Lowest level of a polyomino of 13 squares with attractive walls

A · · · ·
B C D E ·
F G H I J
K L · M ·

In the union of these 13 unit squares, a particle has the energy ∫|∇ψ|² + ∮αψ², so that ∂ψ/∂n + αψ = 0 on the boundary. Here α = −0.5 on every wall. Bound the lowest eigenvalue λ, in the continuum. Also bound s = ∫ψ² over the walls with α = −0.5, for the normalized ground state.

Bounds are rounded outwards (lower ones down, upper ones up). Gaps and the bounds on s come from the printed numbers.

A constant ψ gives λ ≤ (−0.5×20)/13 = −10/13. Along a straight run of squares, the energy per unit probability is at least the lowest level of an interval with the same length and end coefficients.

direction | runs | length | α at the ends | level ≥
along x | A, M | 1 | −0.5, −0.5 | −1.090
along x | BCDE | 4 | −0.5, −0.5 | −0.360
along x | FGHIJ | 5 | −0.5, −0.5 | −0.318
along x | KL | 2 | −0.5, −0.5 | −0.596
along y | ABFK | 4 | −0.5, −0.5 | −0.360
along y | CGL, EIM | 3 | −0.5, −0.5 | −0.436
along y | DH | 2 | −0.5, −0.5 | −0.596
along y | J | 1 | −0.5, −0.5 | −1.090

No square's two runs are cheaper than M's, so slicing gives λ ≥ −1.526.

From above, try a piecewise bilinear ψ with these corner values:

 8  8  ·  ·  ·  ·
 5  4  3  6  9  ·
 3  2  3  4  9 20
 2  2  3  8 12 20
 3  3  4 19 18  ·

Summed over A to M, ∫|∇ψ|² = (76 + 30 + 10 + 34 + 106 + 4 + 6 + 94 + 196 + 564 + 6 + 12 + 472)/6 = 805/3 and ∫ψ² = (1444 + 456 + 328 + 592 + 1816 + 184 + 228 + 772 + 2548 + 8652 + 228 + 330 + 7540)/36 = 12559/18. The integral of ψ² is 2055 where α = −0.5. So λ ≤ −13665/12559 ≤ −1.088.

Hersch's method gives each shared edge its own number p, and adds p∫ψ² over that edge to the energy on one side and −p∫ψ² on the other, which changes nothing in total. Each square then separates into intervals with these Robin coefficients at their ends (α at walls), and λ is at least the lowest square's level. The table gives each interval's two coefficients and its ground state, with rounded constants and coordinates measured within the square, and adds up the exact levels, each rounded down.

square | x ends: ground state | y ends: ground state | level ≥
A | (−0.5, −0.5): cosh(1.04x − 0.52) | (0.74, −0.5): sinh(0.347y + 0.51) | −1.090 − 0.121 = −1.211
B | (−0.5, 0.13): cosh(0.703(1−x) + 0.19) | (0.42, −0.74): cosh(0.838y + 0.55) | −0.495 − 0.703 = −1.198
C | (−0.13, −0.51): cosh(0.849x − 0.15) | (0.14, −0.5): cosh(0.698y + 0.20) | −0.721 − 0.487 = −1.208
D | (0.51, −0.62): cosh(0.665x + 1.0) | (−0.19, −0.5): cosh(0.873y − 0.22) | −0.442 − 0.762 = −1.204
E | (0.62, −0.5): sinh(0.428x + 0.85) | (−0.44, −0.5): cosh(1.01y − 0.47) | −0.183 − 1.020 = −1.203
F | (−0.5, −0.05): cosh(0.798(1−x) − 0.063) | (−0.09, −0.42): cosh(0.752y − 0.12) | −0.638 − 0.565 = −1.203
G | (0.05, −0.87): cosh(1.08x + 0.046) | (0.11, −0.14): cosh(0.214y + 0.57) | −1.159 − 0.046 = −1.205
H | (0.87, −0.87): exp(0.87x) | (−0.5, 0.19): cosh(0.671(1−y) + 0.29) | −0.757 − 0.451 = −1.208
I | (0.87, −0.74): sinh(0.702x + 1.1) | (−0.74, 0.44): cosh(0.832(1−y) + 0.59) | −0.494 − 0.692 = −1.186
J | (0.74, −0.5): sinh(0.347x + 0.51) | (−0.5, −0.5): cosh(1.04y − 0.52) | −0.121 − 1.090 = −1.211
K | (−0.5, −0.1): cosh(0.825(1−x) − 0.12) | (−0.5, 0.09): cosh(0.724(1−y) + 0.12) | −0.681 − 0.525 = −1.206
L | (0.1, −0.5): cosh(0.719x + 0.14) | (−0.5, −0.11): cosh(0.830(1−y) − 0.13) | −0.517 − 0.690 = −1.207
M | (−0.5, −0.5): cosh(1.04x − 0.52) | (−0.5, 0.74): sinh(0.347(1−y) + 0.51) | −1.090 − 0.121 = −1.211

Hence λ ≥ −1.211, set by A, J and M. Subdividing tightens this. Each row below uses the optimal p on its grid for the lower bound, and Rayleigh–Ritz with piecewise biquadratic functions for the upper one. Graded parts grow as 1:3:5:… from both ends.

parts per side | numbers p | functions | lower | upper | gap/(−upper) | time
1 | 16 | 73 | −1.207 | −1.175 | 2.7% | 7 ms
2 equal | 84 | 249 | −1.190 | −1.178 | 1.0% | 20 ms
4 graded | 376 | 913 | −1.1831 | −1.1799 | 0.27% | 40 ms
8 graded | 1584 | 3489 | −1.18103 | −1.18019 | 0.071% | 0.1 s
16 graded | 6496 | 13633 | −1.18046 | −1.18024 | 0.019% | 0.7 s

If α = −0.5 is changed to β, the old ground state shows that the new level is at most −1.18024 + (β + 0.5)s.

β | lower | upper | hence
−0.75 | −2.1198 | −2.1191 | s ≤ 3.76
−0.55 | −1.3516 | −1.3511 | s ≤ 3.43
−0.45 | −1.0189 | −1.0185 | s ≥ 3.22
−0.25 | −0.47261 | −0.47251 | s ≥ 2.83

The best biquadratic trial state has s = 3.33, with 18.3% along the right of J, 17.0% along the bottom of M, 13.5% along the bottom of J, 12.7% along the right of M and 38.5% along the other ten.